Spin-polarized electrons in the n = 2 Landau level at ν = 3/5 with Coulomb repulsion: bounds in the thermodynamic limit

Spin-polarized electrons are restricted to the n = 2 Landau level of the infinite plane, at filling ν = 3/5. In units of the magnetic length ℓ and e²/ℓ, the potential's Fourier transform is 2πf(q)/q with f = 1, the level's form factor is F(q) exp(−q²/4) with F = 1 − q² + (1/8) q⁴, and a uniform background cancels the q = 0 term. Bound e, the least energy per particle of a translation-invariant state.

Bounds are rounded outwards (lower ones down, upper ones up). Gaps come from the printed numbers.

A full level has the exchange energy −X, with X = ½∫ f F² exp(−q²/2) dq ≈ 0.40146 (rounded up), and uniform Hartree–Fock has e₀ = −νX ≈ −0.2409. Fourier components b_G of the local filling add Σ b_G² U(G)/(2ν), where U is the direct minus the exchange potential. These periodic states (the crystals are triangular), averaged over translations, bound e from above. Each shows its first shells with |b_G| > 0.002, with U at the unrounded G, and r collects the other shells and the rounding.
Stripes of wave number 1, G ≈ 1.00, 2.00, 3.00: e₀ + (5/6)·[2·0.303²·(−0.472) + 2·0.094²·(−0.361) + 2·0.062²·(−0.343) + r] ≤ −0.324, with r ≈ −0.005.
Hole crystal, G ≈ 1.70, 2.95, 3.41: e₀ + (5/6)·[6·0.193²·(−0.356) + 6·0.048²·(−0.345) + 6·0.018²·(−0.329) + r] ≤ −0.311, with r ≈ −0.0002.
Two-hole bubbles, G ≈ 1.20, 2.09, 2.41: e₀ + (5/6)·[6·0.177²·(−0.446) + 6·0.012²·(−0.365) + 6·0.042²·(−0.369) + r] ≤ −0.325, with r ≈ −0.013.
Three-hole bubbles, G ≈ 0.98, 1.70, 1.97: e₀ + (5/6)·[6·0.174²·(−0.470) + 6·0.019²·(−0.356) + 6·0.047²·(−0.360) + r] ≤ −0.3281, with r ≈ −0.0138.

The pair projector on relative angular momentum m has the Fourier transform 4π L_m(q²) exp(−q²/2), with Laguerre's L_m. A positive-definite interaction costs at least its Hartree energy less its self-energy, which for that projector is ν − (−1)^m per particle. Pairs with even m don't occur, so their energies can be changed freely, and the others can be lowered. So add any pair energies w_m with w_m ≤ 0 for odd m and P(q) = f F² + 2q Σ w_m L_m(q²) ≥ 0 for q ≥ 0. As hole pairs can't be negative, the number of pairs per particle at each odd m is also at least 2(2ν − 1)/ν = 2/3. Then e ≥ −X − (2/5) Σ_even w_m + (14/15) Σ_odd w_m.
With w₀, …, w₆ = −0.0644, 0, −0.0393, −0.0067, −0.0563, −0.0073, 0, Σ w_m L_m(x) = −0.174 + 0.3604 x − 0.4702 x²/2! + 0.3049 x³/3! − 0.0928 x⁴/4! + 0.0073 x⁵/5!, at x = q². An exact root count shows P ≥ 0, with local minima of 0.00012 at q ≈ 1.09, 0.0028 at q ≈ 2.65 and 0.31 at q ≈ 3.92. So e ≥ −0.40146 + (−2/5)·(−0.16) + (14/15)·(−0.014) ≥ −0.3506.

The table gives the best such bound, with w_m to six places, as more m are used, so its rows are separate certificates that can beat the more coarsely rounded working above. It also describes the dual optimum (uncertified): the rings where P = 0, which carry all its structure factor, and its pairs per particle in each channel, which would be 6/5 without correlations.
m ≤ | e ≥ | gap | first rings, q | pairs, m = 1, 3, … | time
0 | −0.4015 | 84% | – | – | 40 ms
2 | −0.4015 | 84% | – | – | 0.2 s
4 | −0.4015 | 84% | – | – | 0.2 s
6 | −0.3505 | 26% | 1.09, 2.65, 3.92 | 1.26, 0.67, 0.67 | 0.4 s
8 | −0.3500 | 25% | 1.10, 2.62, 3.76 | 1.24, 0.67, 0.67, 2.04 | 0.2 s
12 | −0.3499 | 25% | 1.10, 2.62, 3.72 | 1.24, 0.67, 0.67, 2.09 | 0.4 s
20 | −0.3499 | 25% | 1.10, 2.62, 3.61 | 1.24, 0.67, 0.67, 2.11 | 0.8 s
32 | −0.3499 | 25% | 1.10, 2.61, 3.61 | 1.24, 0.67, 0.67, 2.09 | 1 s
So −0.3499 ≤ e ≤ −0.3281, with the lower bound from the row m ≤ 12, whose own certificate isn't printed. Gaps are shares of e₀ − (−0.3281) = 0.0872, and include the trial state's error.

Other fillings, with m ≤ 20:
ν | e ≥ | e ≤ | best state tried
1/6 | −0.2639 | −0.2460 | electron crystal
1/4 | −0.2881 | −0.2639 | two-electron bubbles
1/3 | −0.3088 | −0.2807 | two-electron bubbles
2/5 | −0.3241 | −0.2914 | three-electron bubbles
1/2 | −0.3392 | −0.3070 | stripes of wave number 1